Boundary terms in a cluster bound for the Hubbard model on a chain with four-rings and three sites per cell at n = 1/3

Spin-½ electrons move on an infinite one-dimensional lattice with sites A, B and C in each cell. Each cell's bonds, with the far end's cell offset in brackets, are of three types:
  α: A–B, A–B(1)
  β: A–C
  γ: A–C(1), C–A(1)
Coordination numbers are 5 for A, 2 for B, and 3 for C.

  H = −Σ_bonds t T_ij + Σ_sites U d_i,

with T_ij = Σ_σ (c†_iσ c_jσ + h.c.), n_i = n_i↑ + n_i↓ and d_i = n_i↑ n_i↓. Here t = 1 and U = 2. There are n = 1/3 electrons per site, or 1 per cell, and e is the ground-state energy per site.

Take the cluster A0 A1 B1 C1 A2, with sites numbered 1 to 5 in that order. Sites are named by position, so B1 is site B of cell 1. Which equalities between the means of equivalent operators raise its lower bound on e most, starting from equal weights?

Bounds are rounded outwards (lower ones down, upper ones up). Gaps and percentages come from the printed numbers.

Averaging a ground state over the lattice's symmetries keeps its energy and gives equivalent terms equal means. So if a cluster operator h has the same total coefficient, for each type of term, as one cell of H − μ Σ n_i, then 3e − μ = ⟨h⟩, which is at least the lowest level λ of h over all sectors of particle number and Sᶻ. Each bound has its own best μ, and a cluster's means refer to a mixture of the lowest states of h with the right density. The cluster has the bonds α 13 23, β 24, γ 14 45. Equal weights give
  h = −(T_13 + T_14 + T_23 + T_24 + T_45) + (2/3)(d_1 + d_2 + d_5) + 2(d_3 + d_4) − μ[(1/3)(n_1 + n_2 + n_5) + (n_3 + n_4)],
and e ≥ −1.1747 at μ ≈ −3.34. The largest sector has 100 states. Some of the means that should agree are (uncertified)
  d_1 0.068, d_2 0.068, d_5 0.007;
  T_14 0.873, T_45 0.541;
  n_1 0.610, n_2 0.610, n_5 0.232.

Upper bounds come from trial states. Uncorrelated sites, filled at random so as to minimize just the on-site terms, have energy 0. A Hartree–Fock state with no appreciable local spins and about equal densities on equivalent sites gives e ≤ −0.9084. Matrix-product states of bond dimension 16, 40 and 100 give e ≤ −0.9122, −0.9185 and −0.9197. A gap is the distance from a lower bound to −0.9197, relative to the energy 0.9197 gained over the uncorrelated sites.

If operators F and G are equivalent in the lattice, a multiple of F − G may be added to h, and the best one forces ⟨F⟩ = ⟨G⟩. We write X_ij = Σ_σ (c†_iσ c_jσ + h.c.) n_i,−σ and Y_ij = Σ_σ (c†_iσ c_jσ + h.c.)(n_i,−σ − n_j,−σ)². For the five types of operator whose means disagree most, among simple ones on up to three orbitals, imposing just the most violated relation gives
  T_12 − T_25, with mean 0.455: e ≥ −1.1545;
  Y_12 − Y_25, with mean 0.425: e ≥ −1.1559;
  n_1 − n_5, with mean 0.378: e ≥ −1.1545;
  T_14 − T_45, with mean 0.332: e ≥ −1.1547;
  X_12 − X_52, with mean 0.281: e ≥ −1.1565.
Each step below makes such trials and keeps the best, reoptimizing all coefficients. An arrow is a translation, and ~ another symmetry.
step | F | G | their sites | ⟨F⟩, ⟨G⟩ before | both after | lower bound | its rise as a share of the starting gap
1 | T_12 | T_25 | A0 A1 → A1 A2 | 1.199, 0.744 | 1.004 | −1.1545 | 7.9%
2 | n_2 | n_5 | A1 → A2 | 0.611, 0.422 | 0.489 | −1.1485 | 2.4%
3 | X_21 | X_52 | A1 A0 → A2 A1 | 0.218, 0.199 | 0.210 | −1.1483 | 0.1%
4 | Y_14 | Y_45 | A0 C1 ~ C1 A2 | 0.293, 0.285 | 0.291 | −1.1482 | 0.04%
5 | Y_12 | Y_25 | A0 A1 → A1 A2 | 0.425, 0.414 | 0.419 | −1.1481 | 0.04%

Steps 1, 3, 4 and 5 bring in operators that h did not contain. Rounded to three decimals, the final certificate, at μ = −3.251, adds to h
  0.039(T_12 − T_25) + 0.169(n_2 − n_5) + 0.049(X_21 − X_52) + 0.102(Y_14 − Y_45) + 0.07(Y_12 − Y_25).
With 0, 1, 2, … electrons the lowest levels are about 0.00, −0.193, −0.193, 0.71, 1.93, 3.37, 5.06, 8.88, 13.37, 19.23, 25.51. The proved minimum gives e ≥ [−0.1931 − 3.251]/3 ≥ −1.1481.

Optimizing the weights of H's terms imposes 6 relations and gives −1.1482. Whole families, with S_i the spin at i, P_ij = c†_i↑ c†_i↓ c_j↓ c_j↑ + h.c., S_ij = ½ c†_i σ c_j + h.c. (σ being the Pauli matrices) and R_kij = c†_k↑ c†_k↓ (c_i↓ c_j↑ + c_j↓ c_i↑) + h.c., add to that:
family | more relations | lower bound | share of that gap closed
+ n_i n_j | 3 | −1.1480 | 0.1%
+ S_i·S_j | 3 | −1.1480 | 0.1%
+ X_ij | 8 | −1.1480 | 0.1%
+ Y_ij | 3 | −1.1480 | 0.1%
+ n_k T_ij | 6 | −1.1480 | 0.1%
+ S_k·S_ij | 6 | −1.1480 | 0.1%
+ R_kij | 6 | −1.1480 | 0.1%
+ the families on up to two orbitals together | 32 | −1.1480 | 0.1%
+ the families on up to three orbitals together | 69 | −1.1480 | 0.1%
The single families' largest mismatches at the optimized weights are n_1 n_2 0.139 against n_2 n_5 0.134; S_2·S_5 −0.100 against S_1·S_2 −0.105; X_12 0.212 against X_25 0.208; Y_12 0.425 against Y_25 0.416; n_1 T_25 0.275 against n_5 T_12 0.270; S_5·S_12 −0.202 against S_1·S_25 −0.207; R_512 0.212 against R_125 0.208.
The families T_ij, P_ij, n_i d_j, d_i d_j, d_k T_ij, n_k n_i n_j, n_k S_i·S_j and d_k S_i·S_j, with 34 relations in all, gain next to nothing alone and have no row. The last row took <0.1 s from a warm start, and the five chosen relations reach 99.6% of its gain over their starting point.

The gap 0.2283 of the best bound splits among the terms of H by the difference of their uncertified means:
term | coefficient per site | mean in the bound | in the best trial state | part of the gap
d_i on C | 2/3 | 0.021 | 0.014 | −0.005
T_ij on β bonds | −1/3 | 0.812 | 0.748 | 0.021
T_ij on γ bonds | −2/3 | 0.813 | 0.500 | 0.209
Three smaller terms, not listed, make up 0.003.

Result: −1.1480 ≤ e ≤ −0.9197, a gap of 25%. The lower bound comes from adding the family n_i n_j, by a separate certificate that is not shown. The best mean-field energy found, −0.9084, is too high by 0.0113 to 0.2396.